Choosing moments to bound the energy of tetrathiafulvalene in the Hubbard model

The molecule is C₆H₄S₄, with the SMILES C1=CSC(=C2SC=CS2)S1. Its 10 heavy atoms, numbered in that order, have one π orbital each, and the 11 bonds are 1–2–…–9, 1–10, 4–10 and 5–9. The Hamiltonian is H = −t Σ hᵢⱼ + Σ εᵢnᵢ + U Σ nᵢ↑nᵢ↓, where hᵢⱼ = Σσ (c†ᵢσ cⱼσ + h.c.) hops along a bond. Here t = 1 and U = 2, so energies are in units of t. The site energy εᵢ is −2 on sulfurs 3, 6, 9 and 10, and 0 elsewhere.

E₀ is the lowest energy of this finite lattice model with 14 π electrons. Which of 10 families of constraints raise a lower bound on it most?

Bounds are rounded outwards (lower ones down, upper ones up). Unless stated otherwise, gaps and percentages come from the printed numbers.

The Hückel levels are −3.303, −3, −2.303 (twice), −1, −0.618, 0.303, 1.303 (twice) and 1.618, so 14 free electrons close a shell below a gap of 1.000, at a total of −24.45. With the interaction, the best determinant found gives E₀ ≤ −14.07917, and a Lanczos vector of spin 0 over 14,400 determinants gives E₀ ≤ −14.57248. Their difference, 0.49331, serves as the correlation energy.

A ground state makes the matrix ⟨A†B⟩ positive semidefinite for A, B in any list of operators, and has ⟨A†(Σnᵢ − 14)⟩ = 0, so the least ⟨H⟩ under these conditions is a lower bound. The first list has 1, cᵢσ, nᵢ, nᵢ↑nᵢ↓, cᵢ↑cᵢ↓, the spins Sᵢ and their adjoints. Averaging over spin rotations and the eight permutations of the atoms that preserve H leaves 85 unknown moments, and the bound is −16.44718. No state has the optimal moments found. They make atom 1 empty, single and double with probabilities p₀ = 0.000, p₁ = 0.927 and p₂ = 0.073, for which Cauchy–Schwarz limits √(⟨h₁₂⟩² + ⟨h₁,₁₀⟩²) to √(8p₁)(√p₀ + √p₂) = 0.74, yet they have √(1.809² + 0.615²) = 1.91.

At atom 4 the equations of motion are
  [c₄↑, H] = −c₃↑ − c₅↑ − c₁₀↑ + 2n₄↓c₄↑,
  [n₄↓c₄↑, H] = 2n₄↓c₄↑ − (n₄↓c₃↑ − S⁻₄c₃↓ + c†₃↓c₄↑c₄↓) − (n₄↓c₅↑ − S⁻₄c₅↓ + c†₅↓c₄↑c₄↓) − (n₄↓c₁₀↑ − S⁻₄c₁₀↓ + c†₁₀↓c₄↑c₄↓).
They suggest some of these 10 candidates, each taken together with adjoints, spin-rotated images and i ↔ j:
- Hubbard operators: nᵢ↓cᵢ↑ on the 10 atoms
- spin-flip hops: c†ᵢ↑cⱼ↓ on the 11 bonds
- singlet pairs: cᵢ↑cⱼ↓ − cᵢ↓cⱼ↑ on the 11 bonds
- spin-dressed electrons: Sᶻᵢcⱼ↑ + S⁻ᵢcⱼ↓ on the 11 bonds
- pair-dressed holes: c†ⱼ↓cᵢ↑cᵢ↓ on the 11 bonds
- electron triples: cᵢ↑cᵢ↓cⱼ↑ on the 11 bonds
- distant spin dressings: Sᶻᵢcₖ↑ + S⁻ᵢcₖ↓ on the 14 pairs i, k two bonds apart
- distant pairs: cᵢσ cₖσ′ on the 14 pairs i, k two bonds apart
- three-site operators: the spin-½ parts of c†cc, one factor per atom, on the 14 connected triples
- stationarity conditions: ⟨[H, A†B]⟩ = 0, true of any eigenstate, for A and B of the form cᵢ↑ or nᵢ↓cᵢ↑

Each round tries every candidate left. The table gives the share of the remaining gap that it closes, and the best is kept. A row ends when its family is kept. We stop after six rounds. Figures for sets whose bounds aren't printed use unrounded values.

candidate | round 1 | round 2 | round 3 | round 4 | round 5 | round 6
Hubbard operators | 83%
spin-flip hops | 33% | 0% | 5% | 10% | 0% | 0%
singlet pairs | 45% | 0% | 0% | 8% | 16% | 43%
spin-dressed electrons | 0% | 84%
pair-dressed holes | 71% | 23% | 29% | 30% | 22%
electron triples | 0% | 0% | 0% | 13% | 21% | 50%
distant spin dressings | 0% | 28% | 52% | 67%
distant pairs | 0% | 0% | 2% | 8% | 6% | 6%
three-site operators | 0% | 43% | 70%
stationarity conditions | 0% | 9% | 3% | 7% | 6% | 16%

round | added | moments | largest block | seconds for the kept set | E₀ ≥ | gap/correlation energy
1 | Hubbard operators | 116 | 6 | 0.1 | −14.88541 | 63%
2 | spin-dressed electrons | 228 | 12 | 0.2 | −14.62331 | 10%
3 | three-site operators | 1132 | 33 | 7.2 | −14.58754 | 3.1%
4 | distant spin dressings | 1546 | 40 | 14 | −14.57749 | 1.0%
5 | pair-dressed holes | 1858 | 46 | 18 | −14.57637 | 0.79%
6 | electron triples | 1885 | 46 | 18 | −14.57442 | 0.39%

The spin-dressed electrons work together with the Hubbard operators: they raise the bound by under 0.001 in round 1, but by 0.26210 in round 2. Once the Hubbard operators are in, the gain from pair-dressed holes falls from 1.328 to 0.071. Leaving one family out of the final set multiplies its gap by 8.8 (Hubbard operators), 17 (spin-dressed electrons), 5.5 (three-site operators), 2.7 (distant spin dressings), 2.0 (pair-dressed holes) and 2.0 (electron triples).

Here are some uncertified moments of the optima found, beside the symmetry-averaged trial state's. Spin correlations are left out where the energy needn't fix them yet.

moment | round 1 | round 2 | round 6 | trial state
⟨n₁⟩ | 1.159 | 1.108 | 1.103 | 1.103
⟨n₃⟩ | 1.758 | 1.789 | 1.794 | 1.795
⟨n₄⟩ | 1.166 | 1.205 | 1.205 | 1.205
⟨n₁↑n₁↓⟩ | 0.232 | 0.223 | 0.223 | 0.223
⟨n₃↑n₃↓⟩ | 0.760 | 0.794 | 0.800 | 0.800
⟨n₄↑n₄↓⟩ | 0.237 | 0.293 | 0.298 | 0.298
⟨h₁₂⟩ | 1.486 | 1.585 | 1.609 | 1.611
⟨h₁,₁₀⟩ | 0.706 | 0.695 | 0.684 | 0.683
⟨h₃₄⟩ | 0.658 | 0.555 | 0.542 | 0.542
⟨h₄₅⟩ | 1.276 | 1.441 | 1.472 | 1.474
⟨S₁·S₂⟩ | – | −0.409 | −0.407 | −0.408
⟨S₁·S₁₀⟩ | – | −0.038 | −0.040 | −0.040
⟨S₃·S₄⟩ | – | −0.018 | −0.021 | −0.022
⟨S₄·S₅⟩ | – | −0.326 | −0.328 | −0.328

The mean occupations per one-electron orbital, each rounded on its own, are:

level | round 1 | round 2 | round 6 | trial state
−3.303 | 2.000 | 1.995 | 1.993 | 1.993
−3.000 | 1.996 | 1.990 | 1.990 | 1.990
−2.303 | 1.996 | 1.993 | 1.993 | 1.994
−1.000 | 1.992 | 1.952 | 1.939 | 1.939
−0.618 | 1.942 | 1.935 | 1.933 | 1.932
0.303 | 1.534 | 1.854 | 1.916 | 1.920
1.303 | 0.220 | 0.103 | 0.085 | 0.084
1.618 | 0.105 | 0.083 | 0.072 | 0.071

With the multipliers checked in interval arithmetic, the families kept give −14.57442 ≤ E₀ ≤ −14.57248.